Gap of a valence-bond solid of spins 5/2 and 3

An infinite chain repeats the sites A, B, C, of spins 5/2, 5/2, 3. H = Σhᵢ has P(4) + 3P(5) on AB, P(7/2) + 2P(9/2) + 3P(11/2) on BC and 2P(7/2) + 2P(9/2) + P(11/2) on CA, where P(J) projects two neighbours on total spin J. Bound the bulk gap Δ.

All bounds are rounded outwards (lower ones down, upper ones up). The percentage width comes from the printed bounds, as does the percentage after “at least”, which is rounded down.

The ground state Ω has n = 2, 3, 3 spin-½ singlets on AB, BC, CA, which caps J at 3, 5/2, 5/2, and is unique by the AKLT argument. With x = Sᵢ·Sᵢ₊₁:
AB: J = 0, 1, 2, 3, 4, 5 has x = −35/4, −31/4, −23/4, −11/4, 5/4, 25/4, so h = −(4x + 35)(4x + 31)(4x + 23)(4x + 11)(4x − 35)/19353600
BC: J = 1/2, 3/2, 5/2, 7/2, 9/2, 11/2 has x = −10, −17/2, −6, −5/2, 2, 15/2, so h = (x + 10)(2x + 17)(x + 6)(94x² − 1163x + 4425)/2494800
CA: J = 1/2, 3/2, 5/2, 7/2, 9/2, 11/2 has x = −10, −17/2, −6, −5/2, 2, 15/2, so h = (x + 10)(2x + 17)(x + 6)(86x² − 947x + 2375)/831600

Upper bounds. The single mode ΣuᵢSᵢᶻΩ is orthogonal to Ω. Sᵢᶻ raises a bond's total spin J by at most 1, so the bond costs K|uᵢ − uᵢ₊₁|², with K the product of the top J's probability, the mean squared matrix element and the first penalty. Correlations are ⟨SᵢᶻSⱼᶻ⟩ = (Sᵢ+1)(Sⱼ+1)/3 times −n/(n+2) for each bond between.
bond | J: probability | squared element | K | −n/(n+2)
AB | 0: 1/8, 1: 63/200, 2: 7/20, 3: 21/100 | 3 → 4: 20/21 | 1/5 | −1/2
BC | 1/2: 1/3, 3/2: 32/75, 5/2: 6/25 | 5/2 → 7/2: 10/7 | 12/35 | −3/5
CA | 1/2: 1/3, 3/2: 32/75, 5/2: 6/25 | 5/2 → 7/2: 10/7 | 24/35 | −3/5
For uᵢ = (−1)ⁱ a cell has energy 172/35 and squared norm 5512/123, so Δ ≤ 0.110. Multiplying uᵢ by 2, 5, 1 on A, B, C changes these to 991/35 and 147733/492, so Δ ≤ 0.0943. Optimizing a plane wave that alters Ω's matrix-product tensors on 1, 2 sites (29, 164 parameters, 0.06 s) gives Δ ≤ 0.0942, 0.0662 at a phase per cell of π. On 1 site, waves with Sᶻ = 0, 1, 2 give 0.0942, 0.0942, 0.296.

On three sites the penalized spins of the two bonds overlap by 6j symbols. The lowest sectors of h₁ + h₂ with several states in which both bonds can be penalized:
sites | total spin | bond spins | overlaps | least nonzero level
ABC | 2 | 4,5 × 7/2,9/2 | [[13√2/42,√22/42], [√33/63,√3/126]] | 0.5483
ABC | 3 | 4,5 × 7/2,9/2,11/2 | [[4√11/21,19√55/462,√66/154], [2√66/63,5√330/1386,√11/462]] | 0.2690
ABC | 4 | 4,5 × 7/2,9/2,11/2 | [[4/7,25√11/154,√6006/462], [2√26/21,5√286/462,1/√924]] | 0.07436
ABC | 5 | 4,5 × 7/2,9/2,11/2 | [[√26/42,25√154/462,√66/22], [√39/9,5√231/198,1/√99]] | 9702E⁴ − 97020E³ + 332343E² − 443041E + 172913 = 0, E = 0.6536
BCA | 1 | 7/2 × 7/2 | [[2/7]] | 6/7
BCA | 2 | 7/2,9/2 × 7/2,9/2 | [[38/63,4√11/63], [4√11/63,5/126]] | 2401E⁴ − 16807E³ + 40817E² − 38857E + 10494 = 0, E = 0.4364
BCA | 3 | 7/2,9/2,11/2 × 7/2,9/2,11/2 | [[37/63,2√5/9,√6/21], [2√5/9,239/1386,√30/231], [√6/21,√30/231,1/462]] | 0.1010
BCA | 4 | 7/2,9/2,11/2 × 7/2,9/2,11/2 | [[1/21,46√11/231,√6006/231], [46√11/231,191/462,√546/231], [√6006/231,√546/231,1/66]] | 0.6942
CAB | 2 | 7/2,9/2 × 4,5 | [[13√2/42,√33/63], [√22/42,√3/126]] | 4802E⁴ − 38416E³ + 108241E² − 123921E + 45375 = 0, E = 0.6845
CAB | 3 | 7/2,9/2,11/2 × 4,5 | [[4√11/21,2√66/63], [19√55/462,5√330/1386], [√66/154,√11/462]] | 0.3413
CAB | 4 | 7/2,9/2,11/2 × 4,5 | [[4/7,2√26/21], [25√11/154,5√286/462], [√6006/462,1/√924]] | 0.09048
CAB | 5 | 7/2,9/2,11/2 × 4,5 | [[√26/42,√39/9], [25√154/462,5√231/198], [√66/22,1/√99]] | 6468E⁴ − 58212E³ + 169004E² − 188962E + 70941 = 0, E = 0.8547
Over all sectors, listed or not, the nonzero levels are at least 0.0743 on ABC; 0.1009 on BCA; 0.0904 on CAB. As H² ≥ Σ(hᵢ + hᵢ₊₁)² − Σhᵢ², and h² is at most its largest weight times h, H² ≥ γH holds with γ, set by AB, equal to 0.0904 + 0.0743 − 3, which is not positive.

Lower bounds. Let εₘ be the least nonzero level of m consecutive terms with open ends. Terms more than 1 apart commute, so their products are ≥ 0, and ‖h‖ ≤ 3. Squaring the block and adding its translates, as Knabe did, then gives Δ ≥ (mεₘ − 3)/(m − 1), which no length below makes positive. More flexibly, a semidefinite program makes Σᵢⱼhᵢhⱼ/(m − |i − j|) − γΣhᵢ/m + Y⊗1 − 1⊗Y ≥ 0 on the block, where Y acts on the excited states of m − 1 terms, within each total spin. Over all translates Y cancels and only distant products are missing, so H² ≥ γH and Δ ≥ γ.
m | largest matrix | εₘ ≥ | its total spin and sites | unknowns in Y | γ | seconds
2 | 6 | 0.0743 | 4, ABC | 8 | fails (≈ −1.3) | 0.09
3 | 28 | 0.0761 | 2, CABC | 195 | fails (≈ −0.12) | 0.5
4 | 141 | 0.0737 | 4, ABCAB | 5154 | 0.0450 | 34

What mattered at m = 4. Each version of that inequality is limited by a worst block state (uncertified), whose products at distance 0, 1, … add up to about the best γ, in units of its energy. With Y = 0 it has 13, 34, 38, 15% of its energy on successive terms, whereas Y forces equal shares, on average over where the block starts.
version | % of its energy in the leading parts of h | products by distance | γ
Y = 0 | BC(7/2): 32, AB(4): 30, CA(7/2): 23, BC(9/2): 6, the rest: 9 | 1.411, −1.901, 0.221, 0.003 | none
no products beyond distance 1 | AB(4): 27, BC(7/2): 26, CA(7/2): 22, CA(9/2): 9, the rest: 16 | 1.533, −1.961 | none
full | BC(7/2): 36, AB(4): 34, CA(7/2): 19, BC(9/2): 4, the rest: 7 | 1.3300, −1.5195, 0.2290, 0.0056 | 0.0450

So 0.0450 ≤ Δ ≤ 0.0662, a width of 32% of the upper bound. The bound from the best explicit u above is too high by at least 42%.